Bose–Hubbard model on the chain at filling 1/2

Each site of the infinite chain holds any number of bosons, n = b†b. A site has 2 neighbours.
H = −Σ_⟨ij⟩ K_ij + Σ u_i, with K_ij = b_i†b_j + h.c. and u = (3/2)n(n − 1).
Bound e, the lowest energy per site at mean density ⟨n⟩ = 1/2.

Bounds and percentage ranges are rounded outwards (lower ends down, upper ends up). Gaps and other percentages come from the printed numbers.

Anderson's bound writes H as a sum of overlapping cluster Hamiltonians h, each at least its lowest level. A chemical potential handles the density: replacing u by v = u + n shifts e by 0.5. Each h conserves N = Σ n, so small N can be diagonalized (levels at or near the minimum are rounded down, to certified floors). For the tail of large N, h is bounded by a sum of one-site floors, since ±K_ij ≤ n_i + n_j.
A bond has h = −K₁₂ + ½(v₁ + v₂). On |1, 1⟩, |2, 0⟩ (symmetrized) it is [1, −2; −2, 5/2]. For N = 0…2 the lowest levels are 0, −0.50001, −0.386. For whole n the floor is 0.75n² − 1.25n ≥ n − 1.5 on each end, so h ≥ N − 3, which is at least 0 from N = 3 on. So e ≥ −0.5 − 0.50001 ≥ −1.0001.

For the star of bonds around a site, let h be 0.54u + 0.65n at the centre, plus the mean of 0.46u + 0.63n − K over its 2 neighbours. For N = 0…3 the lowest levels are 0, −0.24418, −0.2434, 0.0037. For whole n the floor is 0.81n² − 1.16n ≥ 0.51n − 0.86 on the centre and 0.345n² − 0.53n ≥ 0.51n − 0.7 on each of 2 tips, so h ≥ 0.51N − 2.26, which is at least −0.22 from N = 4 on. The stars add up to H with u replaced by u + 1.28n, so e ≥ −0.64 − 0.24418 ≥ −0.8842.

Trial states bound e from above. The best Gutzwiller product of one-site states that was found has probabilities P(0), P(1), … ≈ 0.547, 0.407, 0.044, 0.002, <0.001, … with |⟨b⟩| = 0.68. From its unrounded amplitudes, on-site energy 0.14592 and hopping −0.91367 give e ≤ −0.7677. Products of clusters of 2 sites, holding 1/2 of the bonds, give −0.7855. Matrix-product states of bond dimension 2, 4, 8 and 12 give −0.8231, −0.8292, −0.8302 and −0.8302.

In the table, a cluster's bonds first have equal weights within a class, each with its share of its ends. Then each u, n and bond gets its own weight. The chemical potential is optimized for every entry. Sectors up to the listed N are certified one by one, on symmetric states, which hold the lowest level by Perron–Frobenius. An asterisk means that the tail's floor is reached, so a higher N could do better. Gaps from the reweighted bounds to −0.8302 are relative to T = 0.927, the size of the hopping energy in the matrix-product state.
clusters | sites | N ≤ | states in the largest sector | e ≥ (equal) | e ≥ (reweighted) | gap | seconds
bonds | 2 | 24 | 13 | −1.0001 | −1.0001 | 18% | 0.05
stars | 3 | 5 | 12 | −0.8841 | −0.8838 | 5.8% | 0.05
4 consecutive sites | 4 | 6 | 44 | −0.8846 | −0.8773 | 5.1% | 0.06
5 consecutive sites | 5 | 8 | 255 | −0.8592 | −0.8536 | 2.5% | 0.2
6 consecutive sites | 6 | 11 | 2184 | −0.8614 | −0.8515 | 2.3% | 0.7
7 consecutive sites | 7 | 12 | 9324 | −0.8503 | −0.8432 | 1.4% | 2
8 consecutive sites | 8 | 17 | 173052 | −0.8518 | −0.8423 | 1.3% | 64
9 consecutive sites | 9 | 13 | 101850 | −0.8457 | −0.8390* | 0.95% | 23

For the 9 consecutive sites, leaving the weights of n, of u or of the bonds unoptimized gives −0.8425, −0.8434 or −0.8446. With all weights free, also making equivalent sites agree on every P(n) up to n = 4 gives −0.8386. Thus −0.8386 ≤ e ≤ −0.8302, and the Gutzwiller bound is too high by 6.7% to 7.7% of T.

With the hopping scaled by s, using reweighted 7 consecutive sites:
s | e ≥ | Gutzwiller e ≤ | its largest |⟨b⟩|
1/4 | −0.1817 | −0.1467 | 0.58
1/2 | −0.3897 | −0.3328 | 0.63
3/4 | −0.6123 | −0.5436 | 0.66
5/4 | −1.0791 | −0.9992 | 0.68
3/2 | −1.3183 | −1.2353 | 0.69
2 | −1.8026 | −1.7155 | 0.70
As e is concave in s, the true hopping energy at s = 1 is at least (−1.8026 + 0.8302)/1 = −0.9724 and at most (−0.8302 + 0.3897)/0.5 = −0.881.